Sturmian bounds for H₅⁴⁺ as a piece of the body-centred cubic lattice

Nuclei 1–5, each of charge 1, are fixed at (0,0,0), (1,1,1), (2,0,2), (3,1,1) and (4,2,2), in units of 2.5/√3. An electron in ℝ³, at distances r₁, …, r₅ from them, has H = −½Δ − 1/r₁ − … − 1/r₅ in atomic units. We enclose its ground energy E.

Bounds are rounded outwards (lower ones down, upper ones up), and the ratios Mv/v up for E's lower bound and down for its upper one. Gaps and percentages of −E come from the printed bounds.

The point group C₂ makes the sites within {1,5} and {2,4} equivalent. The table gives the distances Rᵢⱼ, the potential of the other charges Zⱼ, and ⟨H⟩ (rounded up) in each nucleus's own 1s orbital. Distances, overlaps and matrices are shown rounded, but used unrounded.
site | to 1 | to 2 | to 3 | to 4 | to 5 | Σ Zⱼ/Rᵢⱼ | 1s energy
1 | 0 | 2.5 | 4.08 | 4.79 | 7.07 | 0.995 | −1.48
2 | 2.5 | 0 | 2.5 | 2.89 | 4.79 | 1.36 | −1.83
3 | 4.08 | 2.5 | 0 | 2.5 | 4.08 | 1.29 | −1.77
Site 2 gives E ≤ −1.83, and merging all 5 units of charge gives E ≥ −12.5.

In the inner product of −½Δ + k²/2, k/rᵢ = Σₙ Pᵢₙ/n, where Pᵢₙ projects on the n² Sturmians of shell n about site i (hydrogen orbitals, all with exponent k). So H ≥ −k²/2 exactly when K = Σ ZᵢPᵢₙ/n is at most k (Birman–Schwinger). Past shell N, replacing 1/n by 1/(N+1) raises K and gives a lower bound on E, while replacing it by 0 gives an upper bound. As Σₙ Pᵢₙ = 1, either leaves a finite matrix.

For N = 1, K ≤ 2.5 + ½Σ ZᵢPᵢ₁, and that sum's nonzero eigenvalues are those of Mᵢⱼ = S(Rᵢⱼ)Zⱼ, with the overlap S(R) = (1+kR)e^(−kR). For a positive v, the top one lies between the least and greatest (Mv)ᵢ/vᵢ (Collatz–Wielandt). At k = 3.05, S(2.5) = 0.0042, S(2.89) = 0.0015 and the rest are under 0.0005. With v = 1 the greatest ratio is 1.010. So K ≤ 2.5 + 1.010/2 ≤ 3.05, and E ≥ −4.65125.
For the upper bound, K ≥ Σ ZᵢPᵢ₁. At k = 1.32, S(2.5) = 0.159, S(2.89) = 0.106, S(4.08) = 0.029, S(4.79) = 0.013 and S(7.07) = 0.00091. Here are M, with its columns summed over equivalent sites, and a v:
M | 1,5 | 2,4 | 3 | v | Mv/v
1 | 1.001 | 0.172 | 0.029 | 1 | 1.402
2 | 0.172 | 1.106 | 0.159 | 2 | 1.350
3 | 0.058 | 0.317 | 1 | 2 | 1.346
So K reaches 1.346 ≥ 1.32, and E ≤ −0.8712.

More shells, with k tuned, give these bounds in interval arithmetic. Only functions invariant under C₂ are needed, as the ground state is positive.
N | functions | tail 5/(N+1) | lower | upper | gap/(−E) | time
1 | 3 | 5/2 | −4.52 | −0.90 | 180% | 20 ms
2 | 13 | 5/3 | −2.80 | −1.25 | 77% | 20 ms
3 | 36 | 5/4 | −2.26 | −1.58 | 34% | 20 ms
4 | 76 | 1 | −2.11 | −1.79 | 16% | 20 ms
6 | 229 | 5/7 | −2.039 | −1.972 | 3.3% | 70 ms
8 | 512 | 5/9 | −2.027 | −2.001 | 1.3% | 0.2 s
12 | 1628 | 5/13 | −2.0202 | −2.0126 | 0.38% | 3.3 s
From N = 8 to 12 the gap falls like N^−3.0. The upper bound passes site 2's −1.83 by N = 6. An uncertified Ritz calculation in 251 Gaussians gives −2.0174.

A cut only misprices the weight beyond it. Here, uncertified, are the N = 12 trial state's weights ⟨Pᵢₙ⟩ in percent, the Gaussians' ⟨1/rᵢ⟩ = −∂E/∂Zᵢ, and the same derivative of the N = 2 lower bound.
site | n=1 | 2 | 3 | 4 | 5 | 6 | n>6 | ⟨1/rᵢ⟩ | at N=2
1 | 1.3 | 4.4 | 13.9 | 25.4 | 25.2 | 15.0 | 14.8 | 0.296 | 0.827
2 | 25.2 | 24.9 | 24.4 | 16.5 | 4.4 | 1.6 | 3.0 | 0.646 | 1.17
3 | 22.9 | 27.8 | 27.9 | 13.9 | 3.3 | 1.7 | 2.5 | 0.638 | 1.19
So ⟨−½Δ⟩ ≈ −2.017 + 2×0.296 + 2×0.646 + 0.638 ≈ 0.51. Cutting only some sites from 8 shells to 2 drops the lower bound from −2.027 to −2.392 for {1,5} (18% of −E), −2.140 for {2,4} (5.6%) and −2.074 for {3} (2.3%).

Taking one nucleus away, with the others fixed, releases its repulsion less the rise in E:
removed | N | new E | repulsion lost | net energy released
1 | 8 | [−1.760, −1.744] | [0.9952, 0.9953] | [0.719, 0.743]
2 | 8 | [−1.586, −1.559] | [1.3553, 1.3554] | [0.894, 0.929]
3 | 13 | [−1.5453, −1.5385] | [1.2898, 1.2899] | [0.808, 0.823]
Losing nucleus 2 provably releases most among these.